⁸³Y in the p1/2–g9/2 shell model with a Gaussian force, spin 5/2

⁸³Y is modelled as one proton and six neutrons outside an inert ⁷⁶Sr core, in the finite basis of the orbits 1p1/2 and 0g9/2 at ε = 0 and 0.9 MeV. They interact only through the force v exp(−r₁₂²/b²), for oscillator orbitals of length b, with v = −36, −24, 0 and 0 MeV in triplet-even, singlet-even, triplet-odd and singlet-odd states. Bound E, the lowest of the 60 levels with spin I = 5/2 and either parity.

Bounds are rounded outwards (lower ones down, upper ones up). Gaps come from the printed numbers.

Diagonal elements of the interaction V, in MeV:
p1/2–p1/2, J = 0, 1: −0.74, −1.68
p1/2–g9/2, J = 4, 5: −1.33, −0.92 (T = 0) and −0.04, −0.45 (T = 1)
g9/2–g9/2, J = 0…9: −1.33, −1.25, −0.65, −0.90, −0.33, −0.71, −0.20, −0.80, −0.15, −2.03
Between J = 0 pairs in p1/2, g9/2, V ≈ [−0.74, −0.39; −0.39, −1.33].

Average over all determinants of protons (p1/2)¹, neutrons (p1/2)² (g9/2)⁴. Pair counts times means of the unrounded V, isospin 0 then 1, are 1.5·(−1.6822) + 1.5·(−0.7375) for p1/2–p1/2, 2·(−1.1082) + 10·(−0.2663) for p1/2–g9/2 and 6·(−0.2813) for g9/2–g9/2. With Σε = 3.6, this centroid, taken without regard to spin, is −6.60.

H is the sum over 21 pairs of V + (ε₁ + ε₂)/6, whose lowest eigenvalues, with their (J, T), are at least −1.808 (1⁺, 0), −1.729 (9⁺, 0), −1.302 (0⁺, 1) and −1.185 (4⁻, 0). So E ≥ 21·(−1.808) ≥ −37.97. By Sasaki's bound one pair state holds at most (7 − 1)/2 = 3 pairs, so filling the multiplets gives E ≥ 9·(−1.808) + 12·(−1.729) ≥ −37.02.

Minimizing ⟨H⟩ over two-body density matrices that obey necessary conditions gives a lower bound. Coupled to good angular momentum, the matrix has 18 entries, with ⟨I²⟩ = 35/4 (which fixes the spin only on average) and ⟨T²⟩ ≥ 35/4. D, Q and G require ⟨O†O⟩ ≥ 0 for O = aa, a†a† and a†a, and T1 and T2 require ⟨O†O + OO†⟩ ≥ 0 for a†a†a† and a†a†a, in blocks labelled by the rank, parity and isospin of O. Where a row's optimum clearly violates a block not yet imposed, one is named. The last row gives up isospin averaging, to fix exactly Z = 1 valence proton.
conditions | blocks, largest size | E ≥ | gap | violated eigenvalue | time
D | 14, 2 | −25.44 | 1842% | G(1⁺, 0): −5.8 | 7 ms
DQ | 28, 2 | −22.17 | 1505% | G(1⁺, 0): −2.5 | 10 ms
DG | 38, 2 | −10.40 | 292% | T2(1/2⁻, 1/2): −0.16 | 20 ms
DQG | 52, 2 | −10.40 | 292% | T2(1/2⁻, 1/2): −0.16 | 20 ms
+T1 | 93, 5 | −10.40 | 292% | T2(1/2⁻, 1/2): −0.16 | 50 ms
+T2 | 140, 16 | −9.27 | 175% | – | 0.1 s
+sharp Z | 156, 32 | −8.28 | 73% | – | 0.4 s
From above, diagonalization in the better parity sector (377 states, 20 ms) gives −7.57. So −8.28 ≤ E ≤ −7.57 MeV, with the lower bound from the +sharp Z row, whose own certificate isn't printed. Gaps to that upper bound are shares of 0.97 MeV, the trial state's gain below the centroid.

In the trial state, the DQG certificate's squares make up its gap of 2.83 MeV (D 50%, G 50%). Of its 24 G blocks, these matter most. Listed, from unrounded values, are the lowest eigenvalue at the DQ optimum, the MeV lost if the block is dropped, its squares' value in the trial state, and the main transitions in its leading square.
block | eigenvalue | loss | value | transitions
(1⁺, 0) | −2.50 | 1.1 | 0.35 | 58% g9/2→g9/2, 42% p1/2→p1/2
(5⁻, 0) | −1.09 | 0.43 | 0.26 | 88% g9/2→p1/2, 12% p1/2→g9/2
(9⁺, 0) | −0.46 | 0.33 | 0.43 | 100% g9/2→g9/2
(4⁻, 0) | −1.09 | 0.10 | 0.02 | 100% g9/2→p1/2
(0⁺, 1) | 0.28 | 0.037 | 0.10 | 56% p1/2→p1/2, 44% g9/2→g9/2
(7⁺, 0) | −0.46 | 0.020 | 0.10 | 100% g9/2→g9/2
(5⁺, 0) | −0.55 | 0.015 | 0.16 | 100% g9/2→g9/2

The orbits' occupations (uncertified), and the number of pairs in the fullest J = 0 isotriplet:
optimum | p1/2 | g9/2 | pairs
DQ | 2.00 | 5.00 | 13.06
DQG | 2.39 | 4.61 | 2.14
+T1 | 2.39 | 4.61 | 2.14
+T2 | 2.77 | 4.23 | 2.21
diagonalization | 2.95 | 4.05 | 1.48

The lowest level of each of these spins, with the same H, has these two lower bounds and upper bound:
I | DQG | +T2, proton number fixed exactly | E ≤
1/2 | −10.37 | −8.32 | −8.30
3/2 | −10.38 | −8.31 | −7.58
5/2 | −10.40 | −8.28 | −7.57
7/2 | −10.42 | −8.22 | −7.26
9/2 | −10.44 | −8.14 | −7.35
11/2 | −10.46 | −8.05 | −7.16
13/2 | −10.47 | −7.92 | −7.12
These figures can't order I = 3/2 against I = 1/2. Above the I = 1/2 level, I = 5/2 lies at 0.02 to 0.75, I = 9/2 lies at 0.16 to 0.97 and I = 7/2 lies at 0.08 to 1.06 MeV, and I = 11/2 and 13/2 lie above it too. A mixture of the I = 1/2 and 13/2 trial states has the same ⟨I²⟩ as I = 5/2 and an energy of at most −8.10, so no further positivity condition could lift that spin's bound above that energy.